Freezing one spin at a time: a lower bound for a C₁₂H₁₂ dication with one square in the Hubbard model

The neutral parent is C₁₂H₁₂, with the SMILES [CH2]C(=C)C=CC1=CC(C([CH2])=C)=C1. Its 12 carbons, numbered in that order, have one π orbital each, and the 12 bonds are 1–2–3, 4–5–…–10, 2–4, 6–12, 8–12 and 9–11. The Hamiltonian is H = −t Σ hᵢⱼ + U Σ nᵢ↑nᵢ↓, where hᵢⱼ = Σσ (c†ᵢσ cⱼσ + h.c.) hops along a bond. Here t = 1 and U = 3, so energies are in units of t.

We bound E₀, the lowest energy of this finite lattice model with 10 π electrons, from below using only 12×12 matrices.

Bounds are rounded outwards (lower ones down, upper ones up), unless marked “about”. Gaps and percentages come from the printed numbers.

The Hückel levels are ±2.338, ±1.873, ±1.517, ±0.852 and 0 (four times), so 10 free electrons leave an open shell, with two in the four orbitals at 0. Minimizing the one-body part and the interaction separately gives about −13.16. From above, the best determinant found, which breaks spin symmetry with |n↑ − n↓| up to 0.81, gives −8.036 and a Lanczos vector of spin 0 over 627,264 determinants gives E₀ ≤ −9.039, a correlation energy of 1.003.

Every multiplet has a state with five electrons of each spin. Write H = H↑ + H↓, where H↑ has the up spins' one-body terms and half of the interaction. The down electrons don't move in H↑ (a Falicov–Kimball model), so its minimum is found by freezing them on five atoms, raising those by 1.5, and filling the lowest five levels. H↓ has the same minimum. There are 792 patterns, in 315 symmetry classes, and all were bounded in interval arithmetic in 0.03 s. These are the lowest eight and the highest two. A bond is cut if just one of its ends holds a frozen electron.

frozen on | equivalent patterns | bonds cut | moving electrons there | energy ≥
{1, 3, 4, 10, 11} | 1 | 6 | 0.60 | −5.2570
{1, 3, 8, 10, 11} | 1 | 7 | 0.62 | −5.2296
{1, 3, 6, 10, 11} | 1 | 7 | 0.63 | −5.2107
{1, 3, 7, 10, 12} | 2 | 7 | 0.64 | −5.1964
{1, 7, 10, 11, 12} | 2 | 7 | 0.69 | −5.1624
{1, 3, 4, 7, 12} | 1 | 8 | 0.67 | −5.1522
{1, 3, 7, 10, 11} | 2 | 6 | 0.64 | −5.1115
{1, 5, 7, 10, 12} | 4 | 8 | 0.64 | −5.1022
{2, 4, 5, 8, 9} | 1 | 7 | not unique | −3.8570
{2, 4, 5, 6, 9} | 1 | 7 | not unique | −3.8162

With {1, 3, 4, 10, 11} frozen, the filled levels are −2.287, −1.398, −1.111, −0.461 and 0, and the next is 0.559. Before rounding, the filled levels add up to the table's first energy, so E₀ ≥ 2×(−5.2570) = −10.5140. That closes 64% of the distance from −13.16 to the upper bound and leaves 147% of the correlation energy.

Nothing yet makes the frozen and the moving electrons share one density, as the two spins do at Sᶻ = 0 in any multiplet. Adding Σ wᵢ(nᵢ↑ − nᵢ↓) to H↑ and subtracting it from H↓ leaves H unchanged, and keeps the halves mirror images. A moving electron now pays wᵢ and a frozen one −wᵢ. The table gives mean densities per spin and atom for the pattern above, each rounded on its own, and tuned values of w, with w₁ = 0.

equivalent atoms | frozen | moving | trial state | w
1, 3 | 1 | 0.11 | 0.48 | 0
2 | 0 | 0.70 | 0.47 | 0.23
4 | 1 | 0.18 | 0.41 | 0.11
5 | 0 | 0.62 | 0.44 | 0.19
6 | 0 | 0.44 | 0.38 | 0.14
7, 12 | 0 | 0.77 | 0.29 | 0.03
8 | 0 | 0.43 | 0.37 | 0.12
9 | 0 | 0.66 | 0.47 | 0.24
10, 11 | 1 | 0.11 | 0.47 | 0.01

lowest patterns now | bonds cut | filled levels' sum ≥ | Σw over the pattern | energy ≥
{1, 5, 7, 9, 10} | 7 | −4.3557 | 0.47 | −4.8257
{5, 7, 8, 10, 11} | 7 | −4.4633 | 0.36 | −4.8233
{2, 7, 8, 10, 11} | 8 | −4.4204 | 0.4 | −4.8204
{1, 2, 5, 7, 10} | 7 | −4.3604 | 0.46 | −4.8204
{2, 5, 7, 8, 10} | 9 | −4.2400 | 0.58 | −4.8200
{1, 3, 4, 7, 9} | 9 | −4.4399 | 0.38 | −4.8199

So E₀ ≥ 2×(−4.8257) = −9.6514, and the gap shrinks by 58%, to 61% of the correlation energy. For other U and electron numbers N the same steps give:

U | N | a lowest pattern at w = 0 | bonds cut | E₀ ≥ | with tuned w | E₀ ≤ (determinant)
−4 | 10 | {2, 5, 7, 9, 12} | 12 | −27.593 | −27.180 | −25.417
0.5 | 10 | {1, 3, 4, 10, 11} | 6 | −12.572 | −12.371 | −12.206
2 | 10 | {1, 3, 4, 10, 11} | 6 | −11.191 | −10.517 | −9.536
4 | 10 | {1, 3, 4, 10, 11} | 6 | −9.979 | −8.997 | −7.001
8 | 10 | {1, 3, 4, 10, 11} | 6 | −8.683 | −7.691 | −5.015
16 | 10 | {1, 3, 9, 10, 11} | 3 | −7.768 | −7.134 | −4.385
3 | 8 | {1, 3, 7, 10} | 5 | −11.449 | −10.239 | −9.018
3 | 12 | {1, 3, 4, 6, 8, 9} | 11 | −8.408 | −8.408 | −6.716